Free energy of the three-state Potts antiferromagnet in a field on the square lattice

The infinite square lattice has a site at each integer (x,y). Bonds join sites that differ by (1,0) or (0,1). Each site has a colour a, b or c. δᵢⱼ is 1 for equal colours, uᵢ is 1 for colour a, and both are otherwise 0. The Boltzmann weight has a factor (2/5)^δᵢⱼ for each bond and (2/3)^uᵢ for each site. Bound κ = lim Z^(1/N), where Z sums these weights on a rectangle of N sites with free boundaries. The free energy per site is −kT ln κ.

Bounds are rounded outwards (lower ones down, upper ones up). Gaps and percentages come from the printed numbers.

Let λₙ and μₙ be the growth factors of Z per row on an open strip and on a cylinder, with rows of n sites. Building Z column by column instead uses a matrix S that is symmetric, because the weights are mirror symmetric. Rayleigh's principle for S, with half of a strip as trial vector, gives κ^(n−m) ≥ λₙ/λₘ for odd m < n, and tr Sⁿ gives κⁿ ≤ μₙ for even n (Calkin–Wilf).

Each growth factor is the top eigenvalue of a transfer matrix T. Rows equivalent under spatial symmetry or exchanging b with c form one class. Entry (i, j) sums the weights of all rows of class j that can follow one of class i.

Strip of 1, on a, b: 15T = [4 30; 10 21], so λ₁ = (25 + √1489)/30 ≈ 2.1196.
Strip of 2, on aa, ab, bb, bc: 1125T = [32 1200 900 2250; 80 1920 630 1575; 200 2100 522 900; 200 2100 360 1305] maps (39, 38, 34, 36) to (158448, 154200, 137748, 146820), so 137748/34 ≤ 1125λ₂ ≤ 146820/36. Numerically, λ₂ ≈ 3.6127.
Cylinder of 2, joined both ways round, on aa, ab, bb, bc: 5625T = [64 6000 1800 11250; 160 9600 1260 7875; 400 10500 1044 4500; 400 10500 720 6525] maps (56, 56, 49, 54) to (1035284, 1033550, 904556, 998030), so 1033550/56 ≤ 5625μ₂ ≤ 1035284/56. Numerically, μ₂ ≈ 3.2830.

Each eigenvalue lies between a Rayleigh quotient and the largest ratio (Tv)ᵢ/vᵢ of a positive vector (Collatz–Wielandt), and what follows uses those enclosures unrounded, or the exact values. The table takes the best m, and gives the least gap so far in ln κ over the estimated entropy, Δ ≈ 0.933 per site.
n | m | κ ≥ | κ ≤ | gap/Δ | time
2 | 1 | 1.7044 | 1.8120 | 6.6% | <0.01 s
3 | 1 | 1.7051 | – | 6.5% | <0.01 s
4 | 3 | 1.7059 | 1.7122 | 0.40% | <0.01 s
5 | 3 | 1.7059 | – | 0.40% | <0.01 s
6 | 5 | 1.70593 | 1.70658 | 0.041% | 0.01 s
7 | 5 | 1.70593 | – | 0.041% | 0.01 s
8 | 7 | 1.705932 | 1.706018 | 0.0054% | 0.1 s
9 | 7 | 1.705932 | – | 0.0054% | 0.09 s
10 | 9 | 1.705932 | 1.705946 | 0.00088% | 1 s
11 | 9 | 1.705932 | – | 0.00088% | 1 s
12 | 11 | 1.7059325 | 1.7059347 | 0.00014% | 14 s

Parity matters here: λ₃/λ₂ = 1.7059403 exceeds κ and μ₃^(1/3) = 1.681 is below κ.

Altogether 0.5341118 ≤ ln κ ≤ 0.5341132. Averaging each interaction independently, like Pauling, gives κ ≈ 8/3 × (127/160)² = 1.6801, whose logarithm lies 1.6% of Δ below the lower bound.